Cutting a C₁₃H₁₃ radical with one hexagon into fragments: lower bounds in the extended Hubbard model

The molecule is C₁₃H₁₃, with the SMILES [CH2]C=Cc1ccccc1C(=C)C=C. Its 13 carbons, numbered in that order, have one π orbital each, and the 13 bonds are 1–2–…–11, 12–13, 4–9 and 10–12. The Hamiltonian is H = −t Σ hᵢⱼ + U Σ nᵢ↑nᵢ↓ + V Σ (nᵢ − 1)(nⱼ − 1), where hᵢⱼ = Σσ (c†ᵢσ cⱼσ + h.c.) hops along a bond. Here t = 1, U = 6 and V = 1 on the bonds, so energies are in units of t.

We bound E₀, the lowest energy of this finite lattice model with 13 π electrons, using interacting pieces of at most six atoms.

Bounds are rounded outwards (lower ones down, upper ones up, after a tiny safety margin that can shift even round values). Gaps and percentages come from the printed numbers.

From above, the best determinant found gives −4.919 and a matrix-product state of bond dimension 200 gives E₀ ≤ −6.244, with a hopping energy of −11.1. For a lower bound, put xᵢ = nᵢ − 1 and qᵢ = xᵢ²/2. Since Σxᵢ = 0, the on-site terms equal 6Σqᵢ. If H is cut into pieces, E₀ is at least the sum of their lowest eigenvalues, each taken over all electron numbers N and spins S (Anderson's bound).

Start with the bonds. Each term is shared equally among those of the 13 pieces that contain it. Like pieces share a row.

piece | how many | N, S | energy ≥
−h₁₂ + 6q₁ + 3q₂ + x₁x₂ | 2 | 2, 0 | −0.90754
−h₂₃ + 3(q₂ + q₃) + x₂x₃ | 4 | 2, 0 | −1.23607
−h₃₄ + 3q₃ + 2q₄ + x₃x₄ | 4 | 2, 0 | −1.38601
−h₄₉ + 2(q₄ + q₉) + x₄x₉ | 2 | 2, 0 | −1.56156
−h₁₀,₁₁ + 2q₁₀ + 6q₁₁ + x₁₀x₁₁ | 1 | 2, 0 | −1.00001

So E₀ ≥ −2×0.90754 − 4×1.23607 − 4×1.38601 − 2×1.56156 − 1.00001 = −16.42653. The pieces' ground states disagree: ⟨q₁₀⟩ is 0.100 in {10, 11} but 0.189 in {9, 10} (the trial state has 0.089). Moving a little of a term to the piece where it contributes the higher energy raises the sum.

The next table tunes the shares, then adds a free-electron piece that spans the whole graph (its minimum is −Σ|one-electron levels|), and then lets overlapping pieces trade terms Sᵢ·Sⱼ, xᵢxⱼ and longer hops that cancel in the sum. A piece that lies inside a larger one is dropped. A linking piece is a bond that those rings miss, with its neighbours if that makes at most six.

pieces | how many | atoms in each | equal | tuned | free piece | trades | gap/hopping energy | seconds
bonds | 13 | 2 | −16.427 | −16.069 | −12.714 | −12.714 | 58% | 0.8
stars (an atom and its neighbours) | 10 | 3–4 | −9.218 | −7.393 | −7.393 | −7.331 | 9.8% | 1.2
connected triples | 16 | 3 | −10.110 | −8.459 | −8.456 | −8.409 | 20% | 1.6
hexagons with linking pieces | 5 | 4–6 | −8.100 | −6.746 | −6.746 | −6.623 | 3.4% | 8.3
connected sets of four | 23 | 4 | −10.103 | −7.140 | −7.140 | −6.979 | 6.6% | 13
bonds with all their neighbours | 10 | 4–6 | −8.867 | −6.941 | −6.941 | −6.796 | 5.0% | 18

For the hexagons with linking pieces, the three steps remove 73%, 0% and 7% of the equal shares' gap.

Here is a whole certificate on the hexagons with linking pieces, with the shares from the column “tuned” rounded. A piece's slack is its mean in the trial state less its bound.

piece | copies | N, S | energy ≥ | slack
−h₁₂ − 0.95h₂₃ − 0.15h₃₄ + 6q₁ + 5.95q₂ + 2.4q₃ − 0.15q₄ + x₁x₂ − 0.25x₂x₃ + 0.4x₃x₄ | 1 | 3, 1/2 or 5, 1/2 | −1.153 | 0.059
−0.05h₂₃ − 0.85h₃₄ − 0.6(h₄₅ + h₄₉) + 0.05q₂ + 3.6q₃ + 6.2q₄ + 0.45q₅ + 0.2q₉ + 1.25x₂x₃ + 0.6x₃x₄ + 0.55x₄x₅ + 0.3x₄x₉ | 1 | 4, 1 or 6, 1 | −1.089 | 0.209
−0.4h₄₅ − (h₅₆ + h₆₇ + h₇₈) − 0.55h₈₉ − 0.2q₄ + 5.55q₅ + 6(q₆ + q₇) + 5.6q₈ − 0.05q₉ + 0.45x₄x₅ − 0.05(x₄x₉ + x₈x₉) + x₅x₆ + x₆x₇ + x₇x₈ | 1 | 6, 0 | −2.056 | 0.080
−0.4h₄₉ − 0.45h₈₉ − 0.7h₉,₁₀ − 0.55h₁₀,₁₁ − 0.2h₁₀,₁₂ + 0.15q₄ + 0.4q₈ + 5.9q₉ + 3.25q₁₀ + 3.2q₁₁ − 0.05q₁₂ + 0.75x₄x₉ + 1.05x₈x₉ + 0.95x₉x₁₀ + 0.55x₁₀x₁₁ + 0.25x₁₀x₁₂ | 1 | 5, 1/2 or 7, 1/2 | −1.150 | 0.165
−0.3h₉,₁₀ − 0.45h₁₀,₁₁ − 0.8h₁₀,₁₂ − h₁₂,₁₃ − 0.05q₉ + 2.75q₁₀ + 2.8q₁₁ + 6.05q₁₂ + 6q₁₃ + 0.05x₉x₁₀ + 0.45x₁₀x₁₁ + 0.75x₁₀x₁₂ + x₁₂x₁₃ | 1 | 5, 1/2 | −1.333 | 0.023

So E₀ ≥ −1.153 − 1.089 − 2.056 − 1.150 − 1.333 = −6.781. The slacks add up to 0.536, which is this certificate's gap up to rounding, and 39% of that lies in the piece on {2, 3, 4, 5, 9}. The best entry in the table of all the cuts gives −6.623 ≤ E₀ ≤ −6.244.